Temple's inequality by Wick ordering in two dimensions

(a) A particle in two dimensions has H = −∇² + V with V = x⁴ + y⁴/4 + xy²/4 + x² (ħ²/2m = 1). E₀ is its lowest energy. Enclose E₀ from the mean and variance of H in a Gaussian.
(b) As in (a), with V = x⁴ + y⁴ + xy²/4 + x².

Bounds are rounded outwards (lower ones down, upper ones up), and energy variances are rounded up. Gaps and percentages come from the rounded numbers as printed.

(a) The ground state is unchanged by every reversal of coordinates that keeps V; let E₁ be the next such level. With V₀ = 16x²/9 + 4y²/9,
  V − V₀ = (x² − 23/36)² + (1/4)(y² + x/2 − 8/9)² + (7/16)(x + 16/63)² − 71/112
V₀'s first such excited state is the one that grows as x times its Gaussian, at 4/3 + 2/3 + 8/3 = 14/3, so E₁ ≥ 14/3 − 71/112 > 4 = ρ. If E₁ ≥ ρ, then (H − E₀)(H − ρ) ≥ 0, so a state of mean energy η < ρ and variance σ² gives Temple's bounds η − σ²/(ρ − η) ≤ E₀ ≤ η.

If a Gaussian φ² gives x the variance α, the Wick powers :x²: = x² − α, :x³: = x³ − 3αx and :x⁴: = x⁴ − 6αx² + 3α² are orthogonal, with ⟨(:xⁿ:)²⟩ = n!αⁿ. Mixed powers are their products. In them, the constant term of Hφ/φ is η and the rest gives σ².

Take φ = e^(−x² − y²/2), with variances (1/4, 1/2). Then
  Hφ/φ = x⁴ + y⁴/4 + xy²/4 − 3x² − y² + 3
    = :x⁴: + (1/4):y⁴: + (1/4):xy²: − (3/2):x²: − (1/4):y²: + (1/8):x: + 17/8
  σ² = (3/32) + (1/4)²(3/2) + (1/4)²(1/8) + (3/2)²(1/8) + (1/4)²(1/2) + (1/8)²(1/4) ≤ 0.512
with 55% of that from :x²:. So η = 17/8 and E₀ ≥ 17/8 − 0.512/(4 − 17/8) = 27779/15000 > 1.851.

Take φ = e^(−7x²/8 − y²/2), with variances (2/7, 1/2). Then
  Hφ/φ = x⁴ + y⁴/4 + xy²/4 − 33x²/16 − y² + 11/4
    = :x⁴: + (1/4):y⁴: + (1/4):xy²: − (39/112):x²: − (1/4):y²: + (1/8):x: + 1641/784
  σ² = (384/2401) + (1/4)²(3/2) + (1/4)²(1/7) + (39/112)²(8/49) + (1/4)²(1/2) + (1/8)²(2/7) ≤ 0.319
with 50% of that from :x⁴:. So η = 1641/784 and E₀ ≥ 1641/784 − 0.319/(4 − 1641/784) > 1.925.

So 1.925 ≤ E₀ ≤ 2.094, a gap of 8.2% of the zero-point energy. Numerically (uncertified) E₀ ≈ 2.0569. On the same scale the lower bounds 1.851 and 1.925 miss it by 10% and 6.4%, and the upper bounds 2.125 and 2.094 by 3.3% and 1.8%.

(b) With V₀ = 9x²/4 + y²,
  V − V₀ = (x² − 3/4)² + (y² + x/8 − 1/2)² + (15/64)(x + 4/15)² − 199/240
V₀'s first such excited state is the one that grows as x times its Gaussian, at 3/2 + 1 + 3 = 11/2, so E₁ ≥ 11/2 − 199/240 > 23/5 = ρ.

Take φ = e^(−x² − y²), with variances (1/4, 1/4). Then
  Hφ/φ = x⁴ + y⁴ + xy²/4 − 3x² − 4y² + 4
    = :x⁴: + :y⁴: + (1/4):xy²: − (3/2):x²: − (5/2):y²: + (1/16):x: + 21/8
  σ² = (3/32) + (3/32) + (1/4)²(1/32) + (3/2)²(1/8) + (5/2)²(1/8) + (1/16)²(1/4) ≤ 1.26
with 62% of that from :y²:. So η = 21/8 and E₀ ≥ 21/8 − 1.26/(23/5 − 21/8) = 6279/3160 > 1.987.

Take φ = e^(−5x²/6 − 5y²/6), with variances (3/10, 3/10). Then
  Hφ/φ = x⁴ + y⁴ + xy²/4 − 16x²/9 − 25y²/9 + 10/3
    = :x⁴: + :y⁴: + (1/4):xy²: + (1/45):x²: − (44/45):y²: + (3/40):x: + 188/75
  σ² = (243/1250) + (243/1250) + (1/4)²(27/500) + (1/45)²(9/50) + (44/45)²(9/50) + (3/40)²(3/10) ≤ 0.567
with 34% of that from :x⁴:. So η = 188/75 and E₀ ≥ 188/75 − 0.567/(23/5 − 188/75) > 2.235.

So 2.235 ≤ E₀ ≤ 2.507, a gap of 11% of the zero-point energy. Numerically (uncertified) E₀ ≈ 2.4515. On the same scale the lower bounds 1.987 and 2.235 miss it by 19% and 8.8%, and the upper bounds 2.625 and 2.507 by 7.1% and 2.3%.